Which importance score picks the best cubic operators

Example 1: GeC at 2.70 Å (singlet), in cc-pVDZ

GeC, with its nuclei 2.70 Å apart along z. We keep 8 electrons in 26 localized RHF/cc-pVDZ orbitals, and freeze 30 core electrons. Filled in Hartree–Fock: 1 = s(Ge), 2 = πx(Ge–C), 3 = πy(Ge–C), 4 = s(C). Empty: 5 = pz(Ge), 6 = πx*(Ge–C), 7 = πy*(Ge–C), 8 = pz(C). Outer (empty, and beyond the valence shells): 9–17 = s, px, py, pz, dxy, dyz, dz², dxz, dx²−y² on Ge; 18–26 = s, px, py, pz, dxy, dyz, dz², dxz, dx²−y² on C.

H is the Hamiltonian in these orbitals, defined by its integrals rounded to doubles, and E₀ is its lowest singlet energy, in this finite basis and not the continuum. Energies are in millihartree, measured from the Hartree–Fock energy, rounded to −2112.77855 hartree. Hartree–Fock means the solution that our iterations reach, which need not be the lowest. Bounds are proved, rounding errors included, and other numbers are only computed. The bounds are rounded outwards, and the windows between them come from the printed numbers. A solve can stop short of its optimum, usually by under 0.1 millihartree, so two solves of the same program can differ slightly.

A lower bound L comes from a semidefinite program that writes H − L as a sum of squares, plus terms that vanish at this electron number and spin. The P, Q and G conditions supply the squares O†O in which O is a sum of terms a_p a_q (P), of terms a†_p a†_q (Q), or of terms a†_p a_q and a constant (G). The T2′ condition supplies (C + u)†(C + u) + (C + v)(C + v)†, whose three-body parts cancel. Here C is a sum of cubic terms a†_p a_q a_r, and u and v are sums of single annihilators. We use the doublet part of T2′, in which C has spin ½ and is a sum of terms E_pq a_r, where E_pq = a†_p↑ a_q↑ + a†_p↓ a_q↓. The dual program minimizes the energy over one- and two-electron density matrices that give the vanishing terms a zero mean and no allowed square a negative one. No real state need have these relaxed density matrices. A square's mean is a quadratic form in its coefficients, so each condition says that this form's matrix has no negative eigenvalue. To write it, we normal-order the terms with respect to Hartree–Fock, and count distinct products of spin-orbital operators as orthonormal.

An upper bound comes from a trial state, for which we try two or more choices of orbitals and starting point, suggested by a rough solve with T2′, and keep the most promising. Apart from the bound, we compute the state's second-order perturbation correction, from a random sample of its terms if there are too many to sum.

A selected-CI trial state of about 1 million determinants in atom-centred orbitals gives E₀ ≤ −364.5, and second-order perturbation theory would lower its energy by 0.20. P, Q and G give E₀ ≥ −440.4, so the window between the bounds is 75.9 wide.

The whole T2′ matrix has rows for 26³ = 17576 index triples pqr. It gives E₀ ≥ −378.1, a window of 13.6. We now start from no triples, and add them in batches. In each round every score below proposes the remaining triples that it ranks highest, we solve with each proposal, and we keep the one that gains most. The batches' sizes are drawn at random, first as 2% to 4% of all triples and then as 45% to 90% of those that we have, and rounded to one figure. We stop once we have 97% of the whole matrix's gain, or when the next batch, before rounding, would take us past 70% of its triples. The triples pqr and prq go together, with the larger of their scores. We work out the scores with energies in hartree, and add 10⁻⁷ d_p d_q d_r to break ties. Here d_p is how far the trial state's occupation of p lies from Hartree–Fock's, and Γ_ps,qr = Σ_στ ⟨a†_pσ a†_sτ a_rτ a_qσ⟩ is the two-electron density matrix.
- product: d_p d_q d_r.
- occupied annihilators: how many of q and r are occupied in Hartree–Fock.
- relaxed Γ: the sum of Γ_ps,qr² over s in the present relaxed density matrices, for p and s different from q and r.
- trial Γ: the sum of Γ_ps,qr² over s in the trial state, for p and s different from q and r.
- discrepancy: the sum over s of the squared difference between the present relaxed Γ_ps,qr and the trial state's.
- eigenvectors: the squared coefficient of the triple in the ten lowest eigenvectors of the whole T2′ matrix at the present relaxed density matrices, each weighted by the size of its eigenvalue, and averaged over pqr and prq.
- random: a random number.

In order of the orbitals, d = 0.073, 1.225, 1.227, 0.071, 0.880, 0.258, 0.257, 1.087, 0.006, 0.005, 0.005, 0.004, 0.007, 0.009, 0.010, 0.009, 0.007, 0.010, 0.006, 0.006, 0.010, 0.004, 0.005, 0.005, 0.005, 0.004.

Before trying a change, we find the lowest and the fifth-lowest eigenvalue of the enlarged T2′ matrix at the present relaxed density matrices, in thousandths. A negative eigenvalue is a violation, and any above −0.05 is shown as 0. For each proposal we also give its two highest triples, and its commonest patterns. A pattern such as e†ff says that p is an empty valence orbital and q and r are filled, and o is outer.

Round 1, with a batch of at most 600 triples.
score | highest triples | patterns | lowest eigenvalue | fifth
product | (3,3,3) (2,3,3) | e†fe 19%, f†fe 16%, e†ee 11% | −66.0 | −41.3
occupied annihilators | (3,3,3) (2,3,3) | o†ff 48%, f†fe 16%, e†fe 15% | −52.1 | −20.1
relaxed Γ | (2,6,6) (3,7,7) | f†eo 14%, o†ff 13%, e†fe 11% | −51.5 | −19.0
trial Γ | (2,3,3) (3,2,2) | f†eo 15%, o†fe 13%, o†ff 10% | −39.1 | −8.0
discrepancy | (4,5,4) (3,3,2) | e†fe 17%, f†fe 15%, f†fo 13% | −80.3 | −53.7
eigenvectors | (5,8,8) (8,3,3) | e†fe 15%, f†fe 15% | −83.4 | −54.7
random | (9,23,23) (20,26,25) | o†oo 30%, o†fo 17%, o†eo 14% | 0 | 0
Gains (here and below, from the unrounded bounds), largest first: eigenvectors 18.0, discrepancy 12.4, relaxed Γ 6.2, trial Γ 5.9, product 4.6, occupied annihilators 3.9, random 0.00.
The best proposal makes 599 triples and gives E₀ ≥ −422.4, a window of 57.9.

Round 2, with a batch of at most 300 triples.
score | highest triples | patterns | lowest eigenvalue | fifth
product | (2,8,3) (3,8,2) | f†fo 15%, f†fe 13%, e†fo 11% | −3.2 | −1.0
occupied annihilators | (8,3,2) (5,3,2) | o†ff 89% | −2.6 | −1.9
relaxed Γ | (18,8,4) (17,1,1) | f†eo 23%, o†ff 22%, o†fe 21% | −10.4 | −3.1
trial Γ | (1,14,7) (1,16,6) | o†fe 21%, f†eo 20%, o†ff 17% | −9.7 | −3.0
discrepancy | (1,13,3) (13,2,1) | f†fo 25%, o†ff 24%, o†fe 10% | −3.3 | −2.0
eigenvectors | (8,3,2) (5,3,2) | o†ee 15%, e†eo 15%, o†fo 13% | −7.6 | −2.9
random | (7,21,20) (21,24,17) | o†oo 31%, o†eo 17%, o†fo 15% | −0.7 | −0.3
Gains, largest first: relaxed Γ 9.5, trial Γ 7.7, discrepancy 5.5, eigenvectors 3.8, occupied annihilators 3.3, product 1.3, random 0.33.
The best proposal makes 899 triples and gives E₀ ≥ −412.9, a window of 48.4.

Round 3, with a batch of at most 600 triples.
score | highest triples | patterns | lowest eigenvalue | fifth
product | (2,8,3) (3,8,2) | f†fo 20%, e†fo 16%, f†eo 14% | −13.1 | −2.2
occupied annihilators | (8,3,2) (5,3,2) | o†ff 36%, f†fo 20%, e†fo 18% | −9.6 | −2.4
relaxed Γ | (10,5,2) (11,5,3) | o†fe 22%, e†oo 17%, f†oo 15% | −7.0 | −2.8
trial Γ | (1,13,3) (3,2,1) | o†fe 23%, e†oo 16%, f†eo 15% | −6.1 | −2.9
discrepancy | (1,13,3) (20,3,2) | o†fe 21%, f†fo 19%, o†ff 14% | −4.4 | −3.4
eigenvectors | (8,3,2) (5,3,2) | o†fo 18%, o†eo 14%, e†eo 13% | −11.6 | −4.0
random | (23,26,20) (17,14,4) | o†oo 38%, o†fo 19%, o†eo 15% | −1.1 | −0.6
Gains, largest first: relaxed Γ 10.4, discrepancy 9.6, trial Γ 8.7, eigenvectors 8.3, product 5.3, occupied annihilators 5.0, random 1.5.
The best proposal makes 1499 triples and gives E₀ ≥ −402.5, a window of 38.0.

Round 4, with a batch of at most 700 triples.
score | highest triples | patterns | lowest eigenvalue | fifth
product | (2,8,3) (3,8,2) | e†fo 19%, f†fo 18%, f†eo 17% | −6.2 | −1.4
occupied annihilators | (8,3,2) (5,3,2) | e†fo 31%, o†fe 23%, o†ff 20% | −4.2 | −2.7
relaxed Γ | (23,3,3) (25,2,2) | f†oo 18%, o†fe 18%, o†ff 13% | −3.9 | −2.9
trial Γ | (19,3,3) (20,2,2) | f†oo 19%, e†oo 14%, o†fe 11% | −3.4 | −1.5
discrepancy | (4,21,4) (1,21,1) | f†fo 18%, e†fo 15%, o†fe 14% | −3.6 | −2.6
eigenvectors | (8,3,2) (5,3,2) | o†fo 29%, o†eo 19%, o†ee 11% | −5.0 | −4.1
random | (3,24,16) (19,9,1) | o†oo 37%, o†eo 17%, o†fo 17% | −1.0 | −0.6
Gains, largest first: eigenvectors 11.6, relaxed Γ 10.2, discrepancy 8.8, occupied annihilators 6.8, trial Γ 5.4, product 4.1, random 1.3.
The best proposal makes 2198 triples and gives E₀ ≥ −390.9, a window of 26.4.

Round 5, with a batch of at most 2000 triples.
score | highest triples | patterns | lowest eigenvalue | fifth
product | (3,8,6) (2,8,7) | e†eo 22%, e†fo 19%, f†eo 17% | −3.3 | −1.4
occupied annihilators | (1,3,2) (4,3,2) | o†fo 36%, e†fo 23%, f†fo 18% | −3.0 | −1.4
relaxed Γ | (25,2,2) (2,13,11) | f†oo 23%, e†oo 17%, o†fe 11% | −4.2 | −1.5
trial Γ | (19,3,3) (20,2,2) | f†oo 18%, e†oo 15%, e†fo 12% | −3.1 | −1.4
discrepancy | (3,20,2) (2,19,3) | f†oo 20%, e†oo 13%, o†fe 11% | −4.3 | −1.7
eigenvectors | (22,6,2) (16,5,5) | o†eo 33%, o†fo 32%, o†oo 12% | −3.7 | −1.6
random | (17,9,3) (13,18,11) | o†oo 35%, o†fo 16%, o†eo 15% | −0.8 | −0.6
Gains, largest first: discrepancy 7.8, relaxed Γ 7.4, trial Γ 6.7, product 6.6, eigenvectors 6.4, occupied annihilators 6.3, random 2.7.
The best proposal makes 4198 triples and gives E₀ ≥ −383.1, a window of 18.6.

Round 6, with a batch of at most 3000 triples.
score | highest triples | patterns | lowest eigenvalue | fifth
product | (1,3,2) (4,3,2) | o†fo 26%, o†eo 21% | −0.8 | −0.5
occupied annihilators | (1,3,2) (4,3,2) | o†fo 77% | −0.9 | −0.7
relaxed Γ | (5,21,19) (5,21,20) | o†eo 24%, o†fo 21%, e†oo 12% | −1.2 | −0.6
trial Γ | (5,21,19) (5,21,20) | o†eo 25%, o†fo 21%, e†oo 14% | −1.2 | −0.5
discrepancy | (1,23,7) (1,25,6) | o†eo 26%, o†fo 26%, f†oo 10% | −1.3 | −0.8
eigenvectors | (13,13,3) (13,13,2) | o†eo 38%, o†fo 35%, o†oo 22% | −1.6 | −1.0
random | (1,17,12) (6,12,8) | o†oo 42%, o†eo 18%, o†fo 17% | −0.6 | −0.3
Gains, largest first: eigenvectors 3.2, discrepancy 2.9, relaxed Γ 2.5, trial Γ 2.4, occupied annihilators 2.0, product 1.5, random 1.2.
The best proposal makes 7197 triples and gives E₀ ≥ −379.9, a window of 15.4.

So 41% of the triples gain 60.5 of the possible 62.3, or 97%.

Example 2: the methyl anion with its C–H2, C–H3 and C–H4 bonds stretched to 1.35 Å, in cc-pVDZ

The definitions and methods carry over from above, with every symbol now referring to this example.

The methyl anion (CH₃⁻, SMILES [CH3-]), with its C–H2, C–H3 and C–H4 bonds stretched from 1.15 to 1.35 Å. Its nuclei are fixed at these points, in Å:
C 0 0.2 0
H2 −0.605 −0.399 −1.048
H3 1.21 −0.399 0
H4 −0.605 −0.399 1.048
We keep 8 electrons in 28 localized RHF/cc-pVDZ orbitals, and freeze 2 core electrons. Filled in Hartree–Fock: 1 = sp(C), 2 = σ(C–H2), 3 = σ(C–H3), 4 = σ(C–H4). Empty: 5 = σ*(C–H2), 6 = σ*(C–H3), 7 = σ*(C–H4). Outer (empty, and beyond the valence shells): 8–16 = s, px, py, pz, dxy, dyz, dz², dxz, dx²−y² on C; 17–20 = s, px, py, pz on H2; 21–24 = s, px, py, pz on H3; 25–28 = s, px, py, pz on H4.

Energies are in millihartree, measured from the Hartree–Fock energy, rounded to −39.43214 hartree.

A selected-CI trial state of about 1 million determinants in localized orbitals gives E₀ ≤ −200.1, and second-order perturbation theory would lower its energy by 0.50. P, Q and G give E₀ ≥ −238.4, so the window between the bounds is 38.3 wide.

The whole T2′ matrix has rows for 28³ = 21952 index triples pqr. It gives E₀ ≥ −202.0, a window of 1.9. We now start from no triples, and add them in batches.
- amplitudes: the sum over s of the squared first-order amplitude (pq|sr)/(|f_p − f_q| + |f_s − f_r|), with f the diagonal of the spin-averaged Fock matrix, when q and r are occupied and p and s empty or the reverse.

In order of the orbitals, d = 0.054, 0.058, 0.058, 0.058, 0.048, 0.048, 0.048, 0.006, 0.004, 0.013, 0.004, 0.005, 0.005, 0.004, 0.004, 0.005, 0.006, 0.002, 0.002, 0.002, 0.006, 0.002, 0.002, 0.002, 0.006, 0.002, 0.002, 0.002.

Round 1, with a batch of at most 700 triples.
score | highest triples | patterns | lowest eigenvalue | fifth
occupied annihilators | (3,3,3) (3,4,3) | o†ff 48%, f†fe 14%, e†fe 10% | −10.3 | −6.5
amplitudes | (6,3,3) (7,4,4) | f†eo 35%, o†ff 27%, f†oo 26% | −10.3 | −5.5
relaxed Γ | (2,5,5) (4,7,7) | f†eo 34%, o†ff 28%, f†oo 19% | −9.6 | −5.6
trial Γ | (2,5,5) (4,7,7) | f†eo 35%, o†ff 27%, f†oo 20% | −8.1 | −5.3
discrepancy | (2,2,1) (4,4,1) | o†ff 29%, f†eo 22%, f†fe 10% | −17.0 | −10.4
eigenvectors | (1,1,1) (4,7,4) | f†fe 14%, f†fo 11%, e†fe 10% | −11.3 | −10.4
Gains (here and below, from the unrounded bounds), largest first: occupied annihilators 14.3, discrepancy 9.7, relaxed Γ 8.4, amplitudes 7.9, trial Γ 7.6, eigenvectors 3.9.
The best proposal makes 700 triples and gives E₀ ≥ −224.1, a window of 24.0.

Round 2, with a batch of at most 600 triples.
score | highest triples | patterns | lowest eigenvalue | fifth
occupied annihilators | (4,8,3) (2,8,3) | f†fo 50%, e†fo 25%, o†fe 25% | −2.2 | −0.9
amplitudes | (4,7,7) (2,5,5) | f†eo 53%, f†oo 41% | −9.8 | −1.1
relaxed Γ | (4,7,7) (2,5,5) | f†eo 51%, f†oo 40% | −9.8 | −1.0
trial Γ | (2,5,5) (4,7,7) | f†eo 51%, f†oo 40% | −9.7 | −1.1
discrepancy | (1,5,5) (1,7,7) | f†eo 30%, f†oo 23%, f†fo 18% | −6.9 | −1.2
eigenvectors | (2,5,5) (4,7,7) | o†fo 23%, e†fo 19%, o†ee 16% | −6.2 | −2.9
Gains, largest first: eigenvectors 6.0, relaxed Γ 6.0, trial Γ 6.0, amplitudes 5.9, discrepancy 5.6, occupied annihilators 3.8.
The best proposal makes 1300 triples and gives E₀ ≥ −218.1, a window of 18.0.

Round 3, with a batch of at most 600 triples.
score | highest triples | patterns | lowest eigenvalue | fifth
occupied annihilators | (4,8,3) (2,8,3) | f†fo 51%, o†fe 29%, e†fo 21% | −1.3 | −0.8
amplitudes | (1,10,10) (1,10,8) | f†eo 55%, f†oo 44% | −5.2 | −0.2
relaxed Γ | (1,10,10) (4,10,7) | f†eo 53%, f†oo 43% | −5.4 | −0.3
trial Γ | (1,10,10) (4,10,7) | f†eo 52%, f†oo 44% | −5.2 | −0.3
discrepancy | (3,17,3) (3,25,3) | f†eo 39%, f†oo 26%, o†fe 21% | −3.7 | −1.1
eigenvectors | (11,10,1) (11,8,1) | o†fo 20%, o†fe 17%, o†eo 17% | −1.4 | −0.9
Gains, largest first: discrepancy 5.5, eigenvectors 5.1, occupied annihilators 4.4, relaxed Γ 4.1, trial Γ 4.0, amplitudes 3.9.
The best proposal makes 1899 triples and gives E₀ ≥ −212.6, a window of 12.5.

Round 4, with a batch of at most 1000 triples.
score | highest triples | patterns | lowest eigenvalue | fifth
occupied annihilators | (4,8,3) (2,8,3) | f†fo 55%, e†fo 25%, o†fe 21% | −0.9 | −0.5
amplitudes | (1,8,8) (4,8,7) | f†oo 75%, f†eo 25% | −2.7 | −0.1
relaxed Γ | (3,8,6) (2,8,5) | f†oo 65%, f†eo 24% | −2.7 | −0.2
trial Γ | (3,8,6) (2,8,5) | f†oo 66%, f†eo 23% | −2.7 | −0.2
discrepancy | (3,9,7) (3,9,5) | f†oo 43%, f†eo 24%, f†fo 18% | −2.6 | −0.6
eigenvectors | (15,6,3) (9,10,1) | o†fo 39%, o†eo 21%, e†fo 12% | −1.5 | −0.9
Gains, largest first: eigenvectors 4.4, discrepancy 4.1, trial Γ 3.1, relaxed Γ 3.0, occupied annihilators 2.9, amplitudes 2.7.
The best proposal makes 2899 triples and gives E₀ ≥ −208.1, a window of 8.0.

Round 5, with a batch of at most 2000 triples.
score | highest triples | patterns | lowest eigenvalue | fifth
occupied annihilators | (4,8,3) (2,8,3) | o†fo 49%, f†fo 26%, o†fe 13% | −0.7 | −0.4
amplitudes | (1,8,8) (4,8,7) | f†oo 80%, f†eo 14% | −2.2 | −0.1
relaxed Γ | (2,8,5) (4,8,7) | f†oo 64%, f†eo 14%, f†fo 13% | −2.2 | −0.3
trial Γ | (3,8,6) (2,8,5) | f†oo 64%, f†eo 14%, f†fo 13% | −2.2 | −0.3
discrepancy | (3,9,5) (3,9,7) | f†oo 50%, f†fo 17%, f†eo 13% | −2.2 | −0.3
eigenvectors | (28,28,3) (20,20,3) | o†fo 58%, o†eo 16% | −1.1 | −0.4
Gains, largest first: discrepancy 3.6, relaxed Γ 3.2, trial Γ 3.1, eigenvectors 3.0, amplitudes 2.8, occupied annihilators 2.2.
The best proposal makes 4898 triples and gives E₀ ≥ −204.5, a window of 4.4.

Round 6, with a batch of at most 3000 triples.
score | highest triples | patterns | lowest eigenvalue | fifth
occupied annihilators | (3,8,1) (4,8,1) | o†fo 84% | −0.4 | −0.3
amplitudes | (1,14,13) (1,16,14) | o†fo 24%, f†oo 20%, o†eo 18% | −0.5 | −0.2
relaxed Γ | (1,14,13) (4,16,7) | o†fo 36%, f†oo 19%, e†oo 11% | −0.5 | −0.3
trial Γ | (1,14,13) (4,16,7) | o†fo 35%, f†oo 19%, e†oo 11% | −0.5 | −0.2
discrepancy | (1,14,13) (4,21,15) | o†fo 44%, f†oo 18% | −0.6 | −0.3
eigenvectors | (8,11,3) (8,16,1) | o†fo 54%, o†eo 22%, o†oo 14% | −0.6 | −0.3
Gains, largest first: relaxed Γ 1.5, trial Γ 1.5, discrepancy 1.5, amplitudes 1.4, eigenvectors 1.4, occupied annihilators 1.2.
The best proposal makes 7897 triples and gives E₀ ≥ −203.0, a window of 2.9.

So 36% of the triples gain 35.4 of the possible 36.4, or 97%.